Ising model on the triangular lattice, with J₁, J₂, J₄, J₅ and J₆

The infinite triangular lattice consists of the integer points (x, y), with metric R² = x² + xy + y². Each site has a spin σ = ±1, and H = Σ J σᵢσⱼ, counting each pair once, with couplings labelled by symmetry class.

class | R² | example | pairs per site
1 | 1 | (0,0) to (1,0) | 3
2 | 3 | (0,0) to (1,1) | 3
4 | 7 | (0,0) to (2,1) | 6
5 | 9 | (0,0) to (3,0) | 3
6 | 12 | (0,0) to (2,2) | 3

Bound the ground-state energy per site, E₀, for (J₁, J₂, J₄, J₅, J₆) = (−12, 1, 1, 1, 1), (5, 1, 1, 1, 1), (3, 3, 1, −3, 2) and (10, 2, 1, −2, −1).

With spatial averages C = ⟨σᵢσⱼ⟩, the energy per site is E = 3J₁C₁ + 3J₂C₂ + 6J₄C₄ + 3J₅C₅ + 3J₆C₆. An inequality that holds in every state of a small cluster can be averaged over all the cluster's symmetry images. That makes it a linear constraint on these moments in any configuration, periodic or not. Below, a, b, c, … are the values on a cluster's sites, in order, and brackets give the classes of their pairs. Each step adds a constraint that the last optimum violates, and minimizes E again. The steps were picked from a wider search, with the final certificate known.

For (−12, 1, 1, 1, 1), E = −36C₁ + 3C₂ + 6C₄ + 3C₅ + 3C₆. Term by term, E ≥ −51 at the moments (C₁, C₂, C₄, C₅, C₆) = (1, −1, −1, −1, −1).
On the triangle a (0,0), b (1,0), c (1,1) [ab, bc in class 1; ac in 2], ⟨(a−b+c)²⟩ = 3 − 4C₁ + 2C₂ ≥ 1, as the sum is odd, so L₁ = 1 − 2C₁ + C₂ ≥ 0. It was −2 at the last optimum; now linear programming gives E ≥ −45 at (1, 1, −1, −1, −1).
On the triangle a (0,0), b (1,0), c (2,1) [ab in 1; bc in 2; ac in 4], (a−b+c)² ≥ 1 gives L₂ = 1 − C₁ − C₂ + C₄ ≥ 0. It was −2; now E ≥ −33 at (1, 1, 1, −1, −1).
On (0,0), (1,1), (2,2) [ab, bc in 2; ac in 6], (a−b+c)² ≥ 1 gives L₃ = 1 − 2C₂ + C₆ ≥ 0. It was −2; now E ≥ −27 at (1, 1, 1, −1, 1).
On (0,0), (3,0), (0,3) [all pairs in class 5], (a+b+c)² ≥ 1 gives L₄ = 1 + 3C₅ ≥ 0. It was −2; now E ≥ −25 at (1, 1, 1, −1/3, 1).
On the straight row a (2,0), b (−1,0), c (0,0), d (1,0) [bc, cd, da in 1; ab in 5], one of a ≠ b, b = c, c = d, d = a must fail. Their failure rates obey (1 + C₅)/2 + 3(1 − C₁)/2 ≥ 1, or L₅ = 2 − 3C₁ + C₅ ≥ 0. It was −4/3, but (5/9, 1/9, −1/3, −1/3, −7/9) still reaches −25.
On (2,−2), (−2,0), (0,2) [all pairs in class 6], (a+b+c)² ≥ 1 gives L₆ = 1 + 3C₆ ≥ 0. It was −4/3; now E ≥ −24 at (2/3, 1/3, 0, 0, −1/3).
The certificate is E + 24 = (21/2)L₁ + 6L₂ + (3/4)L₃ + 3L₅ + (3/4)L₆, in which no term is negative. From above, a search of periodic cells suggests σ = −1 only where y ≡ 0, 1, 2, 3 mod 8 (8-site cell). Per cell 4 of 24, 8 of 24, 24 of 48, 12 of 24 and 16 of 24 pairs are antiparallel, which matches the optimum, so E₀ = −24.
Relative to the ordering energy (a uniformly random configuration’s energy minus this one’s), 24, the gap went 113%, 88%, 38%, 13%, 4.2%, 4.2%, 0, and dropping one constraint reopens it to 79% (L₁), 38% (L₂), 4.2% (L₃), 4.2% (L₅) or 4.2% (L₆). For general couplings the multipliers are (−3J₁ − 6J₄ − 9J₅)/2 on L₁, 6J₄ on L₂, (−3J₁ − 6J₂ − 18J₄ − 9J₅)/4 on L₃, 3J₅ on L₅ and (J₁ + 2J₂ + 6J₄ + 3J₅ + 4J₆)/4 on L₆. Varying J₄ alone, the proof holds for 1/2 ≤ J₄ ≤ 7/6. Below 1/2 the structure is beaten by σ = +1 everywhere, with moments (1, 1, 1, 1, 1). Above 7/6 it is beaten by σ = −1 only where y ≡ 0, 1, 2 mod 6 (6-site cell), with moments (5/9, 1/9, −1/3, −1/3, −1/3).

For (5, 1, 1, 1, 1), E = 15C₁ + 3C₂ + 6C₄ + 3C₅ + 3C₆. With L₁ to L₆, E ≥ −26 at (−1, −1, −1, −1/3, −1/3).
On (0,0), (1,0), (0,1) [all pairs in class 1], (a+b+c)² ≥ 1 gives L₇ = 1 + 3C₁ ≥ 0. It was −2; now E ≥ −16 at (−1/3, −1, −1, −1/3, −1/3).
On (3,0), (0,1), (1,3) [all pairs in class 4], (a+b+c)² ≥ 1 gives L₈ = 1 + 3C₄ ≥ 0. It was −2; now E ≥ −12 at (−1/3, −1, −1/3, −1/3, −1/3).
On (2,0), (0,1), (1,2) [all pairs in class 2], (a+b+c)² ≥ 1 gives L₉ = 1 + 3C₂ ≥ 0. It was −2; now E ≥ −10 at (−1/3, −1/3, −1/3, −1/3, −1/3).
On a (0,−1), b (−1,0), c (2,0), d (1,1), e (0,2) [ab, cd, de in 1; ce in a further class 3, with R² = 4; ac, ad, bd, be in 4; ae, bc in 5], ⟨(a+b+c+d+e)²⟩ = 5 + 6C₁ + 8C₄ + 4C₅ + 2C₃ ≥ 1, so 2 + 3C₁ + 4C₄ + 2C₅ + C₃ ≥ 0. On a (2,−2), b (−2,0), c (0,0), d (1,0), e (0,2) [cd in 1; ad, de in 2; ac, bc, ce in 3; bd in 5; ab, ae, be in 6], ⟨(a+b−c−d+e)²⟩ = 5 + 2C₁ − 4C₂ − 2C₅ + 6C₆ − 6C₃ ≥ 1, so 2 + C₁ − 2C₂ − C₅ + 3C₆ − 3C₃ ≥ 0. Adding these two with weights 3 and 1 cancels C₃ and leaves L₁₀ = 8 + 10C₁ − 2C₂ + 12C₄ + 5C₅ + 3C₆ ≥ 0. It was −4/3; now E ≥ −28/3 at (−1/3, −1/3, −2/9, −1/3, −1/3).
On a (0,0), b (1,0), c (2,0), d (0,1), e (1,1), f (2,1), g (0,2), k (1,2), l (2,2), add these lines, whose means follow the arrows:
  3(ab + ad + bd + be + de + ef + ek + fk + fl + kl) + 2(ce + eg) → 34C₁
  3(bf + dk) + ae + el → 8C₂
  3(af + ak + bl + dl) → 12C₄
  5al → 5C₆
  3(bk + df) + 2cg − 2(ac + ag + cl + gl) → 0, in class 3
Over 2⁹ states the least sum is −13, so L₁₁ = 13 + 34C₁ + 8C₂ + 12C₄ + 5C₆ ≥ 0. It was −16/3; now E ≥ −36/5 at (−1/3, 1/5, −2/15, −1/3, −1/3).
The certificate is E + 36/5 = (5/6)L₄ + (7/30)L₆ + (2/15)L₇ + (1/10)L₁₀ + (2/5)L₁₁. Take σ = −1 only where 3x − y ≡ 0, 1, 2, 3, 7, 8, 9, 14, 15, 16 mod 20 (20-site cell). Per cell 40 of 60, 24 of 60, 68 of 120, 40 of 60 and 40 of 60 pairs are antiparallel, which matches the optimum, so E₀ = −36/5.
Relative to the ordering energy, 36/5, the gap went 261%, 122%, 67%, 39%, 30%, 0, and dropping one constraint reopens it to 23% (L₄), 5.7% (L₆), 0.31% (L₇), 2.9% (L₁₀) or 30% (L₁₁). As C₂ = 1/5 + (1/6)L₄ − (1/15)L₆ − (4/5)L₇ − (1/10)L₁₀ + (1/10)L₁₁, any configuration within ε of E₀ has 1/5 − 6ε ≤ C₂ ≤ 1/5 + (1/4)ε.

For (3, 3, 1, −3, 2), E = 9C₁ + 9C₂ + 6C₄ − 9C₅ + 6C₆. With L₁ to L₁₁, E ≥ −293/17 at (−7/51, −1/3, −1/3, 1, −1/3).
On (0,0), (3,0), (0,1) [ac in 1; bc in 4; ab in 5], (b+c−a)² ≥ 1 gives L₁₂ = 1 − C₁ + C₄ − C₅ ≥ 0. It was −10/51; now E ≥ −387/23 at (−13/69, −1/3, −13/69, 1, −1/3).
On a (2,−1), b (−1,0), c (0,0), d (1,1), e (1,2) [bc, de in 1; ac, ad, cd in 2; ab, ae, bd, ce in 4; be in 6], ⟨(a+b+c+d+e)²⟩ = 5 + 4C₁ + 6C₂ + 8C₄ + 2C₆ ≥ 1, so L₁₃ = 2 + 2C₁ + 3C₂ + 4C₄ + C₆ ≥ 0. It was −32/69; now E ≥ −115/7 at (−5/21, −1/3, −1/21, 1, −1/3).
On the sites of L₁₂, (a−b+c)² ≥ 1 gives L₁₄ = 1 + C₁ − C₄ − C₅ ≥ 0. It was −4/21; now E ≥ −47/3 at (−1/9, −1/3, −1/9, 1, −1/3).
On a (1,−1), b (2,−1), c (0,0), d (1,0), e (2,0), f (0,1), g (1,1), k (2,1), l (0,2), m (1,2), add:
  8(ad + gm) + 2(bd + be + cd + cf + de + df + dg + eg + ek + fg + fl + gk + gl) + ab + ac + km + lm → 46C₁
  2(bc + bg + cg + dk + dl + ef + kl) + ae + af + em + fm → 18C₂
  2(bl + ck) + ak + al + bm + cm → 8C₄
  −14am → −14C₅
  2(bf + bk + ce + cl + el + fk) − 6(ag + dm) → 0, in class 3
Over 2¹⁰ states the least sum is −22, so L₁₅ = 11 + 23C₁ + 9C₂ + 4C₄ − 7C₅ ≥ 0. It was −2; now E ≥ −131/9 at (−1/27, −1/3, −1/27, 1, −1/3).
The certificate is E + 131/9 = 2L₆ + (4/3)L₉ + (34/9)L₁₂ + (5/9)L₁₅ + (4/3)(1 − C₅). Take σ = +1 only at (0,0), (2,0), (0,1), (2,1), with periods (3,0), (0,3) (9-site 3×3 cell). Per cell 14 of 27, 18 of 27, 28 of 54, 0 of 27 and 18 of 27 pairs are antiparallel, which matches the optimum, so E₀ = −131/9.
Relative to the ordering energy, 131/9, the gap went 18%, 16%, 13%, 7.6%, 0, and dropping one constraint reopens it to 24% (L₆), 12% (L₉), 3.7% (L₁₂) or 7.6% (L₁₅). The simpler choice of σ = −1 only where y ≡ 0, 1 mod 4 (4-site cell) has moments (1/3, −1/3, −1/3, 1/3, −1/3), so the certificate's nonzero terms are L₁₅ = 12 and 1 − C₅ = 2/3, and it lies (5/9)·12 + (4/3)·(2/3) = 68/9 above the lower bound.

For (10, 2, 1, −2, −1), E = 30C₁ + 6C₂ + 6C₄ − 6C₅ − 3C₆. With L₁ to L₁₅, E ≥ −53/3 at (−1/3, 5/9, −1/3, 1, 1).
On (−2,0), (1,0), (0,2) [bc in 2; ab in 5; ac in 6], (b+c−a)² ≥ 1 gives L₁₆ = 1 + C₂ − C₅ − C₆ ≥ 0. It was −4/9; now E ≥ −49/3 at (−1/3, 5/9, −1/3, 1, 5/9).
The certificate is E + 49/3 = (67/9)L₇ + (14/9)L₈ + (1/3)L₁₅ + 3L₁₆ + (2/3)(1 − C₅). Take σ = −1 only at (0,0), (2,0), (0,1), (1,2), with periods (3,0), (0,3) (9-site 3×3 cell). Per cell 18 of 27, 6 of 27, 36 of 54, 0 of 27 and 6 of 27 pairs are antiparallel, which matches the optimum, so E₀ = −49/3.
Relative to the ordering energy, 49/3, the gap went 8.2%, 0, and dropping one constraint reopens it to 34% (L₇), 11% (L₈), 6.9% (L₁₅) or 8.2% (L₁₆). For general couplings the multipliers are (9J₁ − 23J₂ − 23J₆)/9 on L₇, (18J₄ − 4J₂ − 4J₆)/9 on L₈, (J₂ + J₆)/3 on L₁₅, −3J₆ on L₁₆ and (2J₆ − 7J₂ − 9J₅)/3 on (1 − C₅). Varying J₆ alone, the proof holds for −2 ≤ J₆ ≤ 0. Below −2 the structure is beaten by σ = −1 only where y ≡ 0 mod 2 (2-site cell), with moments (−1/3, −1/3, −1/3, −1/3, 1).

The searches whose results were kept took 1 s.